The lowest level of charges 7 and 2 in a plane at R = 0.05, by local energies

In atomic units and in the 2D continuum, one electron has h = −∇²/2 − 7/r₁ − 2/r₂, with the two centres fixed 0.05 apart. Bound its lowest energy E.

Final and intermediate bounds are rounded outwards (lower ones down, upper ones up), with their coefficients and those of P rounded in the safe direction. Gaps come from the printed bounds.

1. The united atom. Giving the centres 7/9 and 2/9 of the kinetic energy makes h an average of two atoms of charge 9, whose lowest level here has n = 1/2: E ≥ −9²/(1/2) = −162.

2. Separation. Put ξ = (r₁ + r₂)/0.05, η = (r₂ − r₁)/0.05, x = (1 − η)/2 and ψ = (ξ + c)^σ·e^(βη − pξ)P(x), with σ = 0.45/(2p) − 1/2. Then hψ/ψ + 2p²/0.05² = (GP/P − f)/(2r₁r₂), where y = 1/(ξ + c),
f = σ[2pc + σ − 2(p(c² − 1) + c(σ − 1/2))y + (σ − 1)(c² − 1)y²] and GP = x(1 − x)(4(p² − β²)P + 4βP′ − P″) + (1 − 2x)((β − 0.25)P − (1/2)P′).
By Barta's inequality, P > 0 and GP ≥ P·max f prove that h is at least −2p²/R², with R the distance between the centres. P comes from the power series, and a polynomial is nonnegative on [0, 1] if its coefficients' running sums are.
At p = 0.418, σ = 0.45/0.836 − 1/2 ≈ 0.038278, and c = 1.3 gives f ≤ 0.0431 + 0.0239y − 0.0254y² ≤ 0.0487 for 0 < y ≤ 1/2.3.
With β = 0.175, P = 1 − 0.25x + 0.11x² has GP − 0.0487P = 0.0013 + 0.002321x − 0.002602x² + 0.07000256x³ − 0.06340356x⁴, with running sums 0.0013, 0.003621, 0.001019, 0.07102156, 0.007618.
So E ≥ −2·0.418²/0.05² ≥ −139.780.
At p = 0.4163, σ = 0.45/0.8326 − 1/2 ≈ 0.040476, and c = 1.34 gives f ≤ 0.04680 + 0.02304y − 0.03089y² ≤ 0.05110 for 0 < y ≤ 1/2.34.
With β = 0.2, P = 1 − 0.2022x + 0.0965x² + 0.0041x³ has GP − 0.05110P = 0.00020518x + 0.000393447928x² + 0.060849128412x³ − 0.058699783024x⁴ − 0.002186213316x⁵, with running sums 0, 0.00020518, 0.000598627928, 0.06144775634, 0.002747973316, 0.00056176.
So E ≥ −2·0.4163²/0.05² ≥ −138.645.
At p = 0.4153, σ = 0.45/0.8306 − 1/2 ≈ 0.041777, and c = 1.34 gives f ≤ 0.04825 + 0.02370y − 0.03184y² ≤ 0.05267 for 0 < y ≤ 1/2.34.
With β = 0.15, P = 1 − 0.3054x + 0.1193x² − 0.0079x³ + 0.0037x⁴ has GP − 0.05267P = 0.00003 − 0.000018222x + 0.000451760656x² − 0.000437922908x³ + 0.003848304008x⁴ − 0.001181202224x⁵ − 0.002219616532x⁶, with running sums 0.00003, 0.000011778, 0.000463538656, 0.000025615748, 0.003873919756, 0.002692717532, 0.000473101.
So E ≥ −2·0.4153²/0.05² ≥ −137.980.

3. The reverse inequality. If GP ≤ fP everywhere, ψ is a trial state with energy at most −2p²/0.05². With c = 1.34, p = 0.4125 gives f ≥ 0.052316 + 0.025536y − 0.034520y² ≥ 0.05231.
With β = 0.175, P = 1 − 0.2546x + 0.1026x² − 0.0025x³ + 0.0031x⁴ + 0.0002x⁵ has GP − 0.05231P = −0.00001 − 0.000081874x − 0.000465631x² + 0.000280525x³ − 0.0003985985x⁴ + 0.000585038x⁵ − 0.0022885625x⁶ − 0.000111625x⁷, with running sums −0.00001, −0.000091874, −0.000557505, −0.00027698, −0.0006755785, −0.0000905405, −0.002379103, −0.002490728.
So E ≤ −2·0.4125²/0.05² = −136.125.

Result: −137.980 ≤ E ≤ −136.125. Relative to the trial state's total binding, 136.125, the gaps are 19.0% (united atom), 2.7% (P of degree 2), 1.9% (P of degree 3) and 1.4% (P of degree 4). Numerical separation gives −137.836 (uncertified), 0.144 above the lower bound and 1.711 below the upper. At p = 0.4153, the best functions of ξ and η would have max f ≈ 0.052516 and min GP/P ≈ 0.052938 (uncertified), where the proof has 0.05267 for both.
With the centres' own energy 14/0.05, the total lies between 142.02 and 143.875, at least 240.02 above the separated limit −98.

Second case. One electron has h = −∇²/2 − 7/r₁ − 2/r₂, with the two centres fixed 0.1 apart.

1. The united atom. As in the last case.

2. Separation. Put ξ = (r₁ + r₂)/0.1, η = (r₂ − r₁)/0.1, x = (1 − η)/2 and ψ = (ξ + c)^σ·e^(βη − pξ)P(x), with σ = 0.9/(2p) − 1/2. Then hψ/ψ + 2p²/0.1² = (GP/P − f)/(2r₁r₂), where y = 1/(ξ + c),
f = σ[2pc + σ − 2(p(c² − 1) + c(σ − 1/2))y + (σ − 1)(c² − 1)y²] and GP = x(1 − x)(4(p² − β²)P + 4βP′ − P″) + (1 − 2x)((β − 0.5)P − (1/2)P′).
At p = 0.79, σ = 0.9/1.58 − 1/2 ≈ 0.069620, and c = 1.2 gives f ≤ 0.1369 + 0.0236y − 0.0285y² ≤ 0.1418 for 0 < y ≤ 1/2.2.
With β = 0.4, P = 1 − 0.49x + 0.3x² has GP − 0.1418P = 0.0032 + 0.000882x + 0.007424x² + 0.566556x³ − 0.55692x⁴, with running sums 0.0032, 0.004082, 0.011506, 0.578062, 0.021142.
So E ≥ −2·0.79²/0.1² = −124.82.
At p = 0.7812, σ = 0.9/1.5624 − 1/2 ≈ 0.076037, and c = 1.2 gives f ≤ 0.14835 + 0.02510y − 0.03091y² ≤ 0.15345 for 0 < y ≤ 1/2.2.
With β = 0.4, P = 1 − 0.5069x + 0.2705x² − 0.0167x³ + 0.0258x⁴ has GP − 0.15345P = 0.000127565x − 0.000116411944x² + 0.001242904024x³ + 0.130926862128x⁴ − 0.0834135152x⁵ − 0.046468219008x⁶, with running sums 0, 0.000127565, 0.000011153056, 0.00125405708, 0.132180919208, 0.048767404008, 0.002299185.
So E ≥ −2·0.7812²/0.1² ≥ −122.055.
At p = 0.7799, σ = 0.9/1.5598 − 1/2 ≈ 0.076997, and c = 1.2 gives f ≤ 0.15005 + 0.02533y − 0.03127y² ≤ 0.15518 for 0 < y ≤ 1/2.2.
With β = 0.3, P = 1 − 0.7104x + 0.3874x² − 0.0848x³ + 0.033x⁴ − 0.0015x⁵ + 0.0016x⁶ has GP − 0.15518P = 0.00002 + 0.000215912x + 0.000465049184x² + 0.000552360712x³ + 0.000929773912x⁴ + 0.000229347512x⁵ + 0.00543403862x⁶ − 0.004453774276x⁷ − 0.003316761664x⁸, with running sums 0.00002, 0.000235912, 0.000700961184, 0.001253321896, 0.002183095808, 0.00241244332, 0.00784648194, 0.003392707664, 0.000075946.
So E ≥ −2·0.7799²/0.1² ≥ −121.649.

3. The reverse inequality. If GP ≤ fP everywhere, ψ is a trial state with energy at most −2p²/0.1². With c = 1.2, p = 0.7769 gives f ≥ 0.153996 + 0.025842y − 0.032098y² ≥ 0.15399.
With β = 0.3, P = 1 − 0.70798x + 0.38246x² − 0.08399x³ + 0.0319x⁴ − 0.00165x⁵ + 0.00143x⁶ + 0.00004x⁷ has GP − 0.15399P = −0.0000237198x − 0.0000278330312x² + 0.0000224492536x³ − 0.000104922538x⁴ − 0.0000437338484x⁵ − 0.000231784162x⁶ − 0.0011149327248x⁷ − 0.0031754692716x⁸ − 0.0000821717776x⁹, with running sums 0, −0.0000237198, −0.0000515528312, −0.0000291035776, −0.0001340261156, −0.000177759964, −0.000409544126, −0.0015244768508, −0.0046999461224, −0.0047821179.
So E ≤ −2·0.7769²/0.1² ≤ −120.714.

Result: −121.649 ≤ E ≤ −120.714. Relative to the trial state's total binding, 120.714, the gaps are 34.2% (united atom), 3.4% (P of degree 2), 1.1% (P of degree 4) and 0.77% (P of degree 6). Numerical separation gives −121.588 (uncertified). At p = 0.7799, the best functions of ξ and η would have max f ≈ 0.155092 and min GP/P ≈ 0.155479 (uncertified), where the proof has 0.15518 for both.
With the centres' own energy 14/0.1, the total lies between 18.351 and 19.286, at least 116.351 above the separated limit −98.